Bottom of the lowest band, from local energies, in a rectangular lattice with plane group pg

A particle in the infinite continuum has H = −∇² + V, where

V = 0.3 C₁ + 0.1 C₂ − 0.2 C₃
C₁ = cos x
C₂ = sin x sin y
C₃ = sin 2x cos y

The coordinates are the phases bᵢ·r of the cell's reciprocal basis, so ∇² = ∂x² + 1.5∂y², with energies in units of ħ²b₁²/2m. Reciprocal vectors G = (h, j) have integer entries, and |G|² = h² + 1.5j². Bound the least energy E₀, which is measured from V's mean.

Bounds are rounded outwards (lower ones down, upper ones up). Percentages come from the printed numbers.

Term by term V ≥ −(0.3×1 + 0.1×1 + 0.2×1) = −0.6, and subdividing the cell proves V ≥ v = −0.443. To improve on E₀ ≥ −0.443, write H = (∇ + ∇S)†·(∇ + ∇S) + ε, with S real and periodic. Here ε = V + ∇²S − |∇S|² is the local energy of exp(−S). The first term is nonnegative and annihilates exp(−S), so min ε ≤ E₀ ≤ max ε (Barta).

Build S from C₁, C₂ and C₃. Each symmetrized wave C below has −∇²C = tC, so its coefficient in ∇Cᵢ·∇Cⱼ is that in CᵢCⱼ times (tᵢ + tⱼ − t)/2.

wave | t | size at most
C₁ | 1 | 1
C₂ | 2.5 | 1
C₃ | 5.5 | 1
C₄ = sin x cos y | 2.5 | 1
C₅ = cos 2x | 4 | 1
C₆ = sin 2x sin y | 5.5 | 1
C₇ = cos 2y | 6 | 1
C₈ = cos x sin 2y | 7 | 1
C₉ = cos 2x cos 2y | 10 | 1
C₁₀ = sin 3x cos y | 10.5 | 1
C₁₁ = cos 3x sin 2y | 15 | 1
C₁₂ = cos 4x | 16 | 1
C₁₃ = cos 4x cos 2y | 22 | 1

C₁² = 1/2 + (1/2) C₅, so |∇C₁|² = 1/2 − (1/2) C₅
C₁C₂ = (1/2) C₆, so ∇C₁·∇C₂ = −(1/2) C₆
C₁C₃ = (1/2) C₄ + (1/2) C₁₀, so ∇C₁·∇C₃ = C₄ − C₁₀
C₂² = 1/4 − (1/4) C₅ − (1/4) C₇ + (1/4) C₉, so |∇C₂|² = 5/8 − (1/8) C₅ + (1/8) C₇ − (5/8) C₉
C₂C₃ = (1/4) C₈ − (1/4) C₁₁, so ∇C₂·∇C₃ = (1/8) C₈ + (7/8) C₁₁
C₃² = 1/4 + (1/4) C₇ − (1/4) C₁₂ − (1/4) C₁₃, so |∇C₃|² = 11/8 + (5/8) C₇ + (5/8) C₁₂ + (11/8) C₁₃

For S = s₁C₁ + s₂C₂ + s₃C₃, ε has mean −0.5 s₁² − 0.625 s₂² − 1.375 s₃², and its terms include C₁ times 0.3 − s₁, C₂ times 0.1 − 2.5 s₂ and C₃ times −0.2 − 5.5 s₃.

The coefficients 0.3, 0.04 and −2/55 would make ∇²S cancel V. Tuned for a term-by-term estimate, S = 0.3 C₁ + 0.04 C₂ − 0.036 C₃ gives
ε = −0.047782 − 0.002 C₃ + 0.0216 C₄ + 0.0452 C₅ + 0.012 C₆ − 0.00101 C₇ + 0.00036 C₈ + 0.001 C₉ − 0.0216 C₁₀ + 0.00252 C₁₁ − 0.00081 C₁₂ − 0.001782 C₁₃.
The waves add up to at most 0.10989 in size, so E₀ ≥ −0.1577.

Tuned for the true minimum, S = 0.22 C₁ + 0.037 C₂ − 0.037 C₃ gives
ε = −0.026938 + 0.08 C₁ + 0.0075 C₂ + 0.0035 C₃ + 0.01628 C₄ + 0.024371125 C₅ + 0.00814 C₆ − 0.00102675 C₇ + 0.00034225 C₈ + 0.000855625 C₉ − 0.01628 C₁₀ + 0.00239575 C₁₁ − 0.000855625 C₁₂ − 0.001882375 C₁₃.
At (π/2, π), ε ≈ −0.0885, and subdivision proves −0.0974 ≤ ε ≤ 0.081 everywhere.

Since min ε is concave in S, it can be maximized numerically, and then proved by subdivision. The listed waves join S in order of their terms' sizes in the last ε above. The shortfall is measured from the upper end of −0.04619 ≤ E₀ ≤ −0.04618, which Ritz's method and a Schur complement give in 427 fully symmetric functions (the ground state is positive, so it has that symmetry).

waves in S | rounded coefficients of C₁, C₂, C₃ | E₀ ≥ | relative shortfall | time
C₁, C₂ and C₃ | 0.22, 0.036, −0.037 | −0.0972 | 110% | 41 ms
+ C₄, C₅ | 0.27, 0.037, −0.033 | −0.0655 | 42% | 58 ms
+ C₆, C₁₀, C₁₁ | 0.29, 0.038, −0.035 | −0.0547 | 18% | 76 ms
+ C₇, C₈, C₉, C₁₂, C₁₃ | 0.29, 0.040, −0.035 | −0.0506 | 9.6% | 62 ms
+ 13 more from the previous row's ε | 0.29, 0.040, −0.036 | −0.0474 | 2.6% | 0.1 s

Add one wave to C₁, C₂ and C₃ and optimize again, for six of the ten others. C₄ with a rounded coefficient of 0.015 gives E₀ ≥ −0.0777 (removing 38% of the shortfall), C₅ with 0.013 gives −0.0734 (47%), C₁₀ with −0.0026 gives −0.0783 (37%) and C₁₃ with −0.00054 gives −0.0946 (5.1%). C₆ and C₁₁ each remove little or nothing.

Second-order perturbation theory gives −0.3²×(1/2)/1 − 0.1²×(1/4)/2.5 − 0.2²×(1/4)/5.5 ≈ −0.047818, which is provably too low, by about 3.5% of |E₀|.